A sum of squares for six Majorana fermions with five couplings

The γᵢ are Hermitian, with γᵢγⱼ + γⱼγᵢ = 2δᵢⱼ, and act on 8 states, of both fermion parities. A string is a Hermitian product such as iγ₁γ₂, and squares to 1. Enclose the lowest eigenvalue E₀ of
  (a) H = −iγ₁γ₅ + iγ₂γ₅ + γ₁γ₂γ₃γ₅ + γ₁γ₃γ₄γ₆ + γ₁γ₄γ₅γ₆
  (b) H = −2iγ₁γ₅ + iγ₂γ₅ − γ₁γ₂γ₃γ₅ − 3γ₁γ₃γ₄γ₆ + 3γ₁γ₄γ₅γ₆

Bounds are rounded outwards (lower ones down, upper ones up). Percentages come from the rounded numbers as printed.

(a) Giving each term its own lowest eigenvalue, E₀ ≥ −5. The aim is to write the energy as a constant plus squares A†A, whose means cannot be negative. Take
  A₁ = 1 + γ₁γ₂γ₃γ₅ + γ₁γ₄γ₅γ₆ + γ₂γ₃γ₄γ₆
    A₁² = 4 + 4γ₁γ₂γ₃γ₅ + 4γ₁γ₄γ₅γ₆ + 4γ₂γ₃γ₄γ₆
  A₂ = γ₁γ₂γ₃γ₅ + iγ₁γ₃ + iγ₂γ₃ + iγ₁γ₂γ₄γ₆
    A₂†A₂ = 4 + 2iγ₂γ₅ − 2iγ₁γ₅ − 2γ₂γ₃γ₄γ₆ + 2γ₁γ₃γ₄γ₆
Let W = A₁² + 2A₂†A₂, and compare it with the energy term by term:
operator | coefficient in W | in 4H
iγ₁γ₅ | 2·(−2) = −4 | −4
iγ₂γ₅ | 2·2 = 4 | 4
γ₁γ₂γ₃γ₅ | 4 | 4
γ₁γ₃γ₄γ₆ | 2·2 = 4 | 4
γ₁γ₄γ₅γ₆ | 4 | 4
γ₂γ₃γ₄γ₆ | 4 + 2·(−2) = 0 | 0
1 | 4 + 2·4 = 12 | 0
So 4H = W − 12. As ⟨W⟩ ≥ 0, E₀ ≥ −3.

For an upper bound, take the state with iγ₂γ₃ = iγ₁γ₅ = 1, iγ₄γ₆ = −1. Only products of the fixed strings have nonzero means, so ⟨iγ₂γ₅⟩ = ⟨γ₁γ₃γ₄γ₆⟩ = 0, ⟨γ₁γ₂γ₃γ₅⟩ = ⟨γ₁γ₄γ₅γ₆⟩ = −1. This gives ⟨H⟩ = −1 − 1 − 1 = −3. The bounds meet, so E₀ = −3.

(b) Term by term, E₀ ≥ −10. Take
  A₁ = 5 − 16iγ₁γ₅ + 3iγ₂γ₅ − 2γ₁γ₄γ₅γ₆ − γ₁γ₂ − 2iγ₁γ₃ − 2iγ₂γ₃ − 7iγ₄γ₆ − 2iγ₁γ₂γ₄γ₆ − 6iγ₃γ₄γ₅γ₆
    A₁†A₁ = 392 − 126iγ₁γ₅ + 70iγ₂γ₅ + 192γ₁γ₄γ₅γ₆ − 16iγ₂γ₃ − 2iγ₄γ₆ − 52γ₁γ₂γ₃γ₅ + 2γ₂γ₄γ₅γ₆ − 212γ₁γ₃γ₄γ₆ − 4iγ₁γ₂γ₃γ₄γ₅γ₆
Let W = A₁†A₁:
operator | in W | in 72H
iγ₁γ₅ | −126 | −144
iγ₂γ₅ | 70 | 72
γ₁γ₂γ₃γ₅ | −52 | −72
γ₁γ₃γ₄γ₆ | −212 | −216
γ₁γ₄γ₅γ₆ | 192 | 216
iγ₂γ₃ | −16 | 0
iγ₄γ₆ | −2 | 0
γ₂γ₄γ₅γ₆ | 2 | 0
iγ₁γ₂γ₃γ₄γ₅γ₆ | −4 | 0
1 | 392 | 0
So 72H = W − 392 − 18iγ₁γ₅ + 2iγ₂γ₅ − 20γ₁γ₂γ₃γ₅ − 4γ₁γ₃γ₄γ₆ + 24γ₁γ₄γ₅γ₆ + 16iγ₂γ₃ + 2iγ₄γ₆ − 2γ₂γ₄γ₅γ₆ + 4iγ₁γ₂γ₃γ₄γ₅γ₆. As ⟨W⟩ ≥ 0 and no string's mean exceeds 1 in size, E₀ ≥ (−392 − 18 − 2 − 20 − 4 − 24 − 16 − 2 − 2 − 4)/72 = −121/18 ≥ −6.7223.

For an upper bound, start from the state with iγ₂γ₃ = iγ₄γ₆ = −1, iγ₁γ₅ = 1. With c = cos θ and s = sin θ, U = exp(iθG/2) has U†PU = cP + i·sPG if P anticommutes with G. Apply U for
  G = iγ₃γ₅, c₁ = 12/13, s₁ = −5/13
Only products of the fixed strings have nonzero means in the starting state, so ⟨iγ₁γ₅⟩ = c₁ = 12/13, ⟨iγ₂γ₅⟩ = ⟨γ₁γ₃γ₄γ₆⟩ = −s₁ = 5/13, ⟨γ₁γ₂γ₃γ₅⟩ = 1, ⟨γ₁γ₄γ₅γ₆⟩ = −c₁ = −12/13. This gives ⟨H⟩ = −2·(12/13) + 5/13 − 1 − 3·(5/13) + 3·(−12/13) = −83/13 ≤ −6.3846.

Hence −6.7223 ≤ E₀ ≤ −6.3846, a gap of 5.3% of the trial energy's depth below the spectrum's mean (at 0). Numerically (uncertified) E₀ ≈ −6.3852, so the lower bound has over 99% of the slack.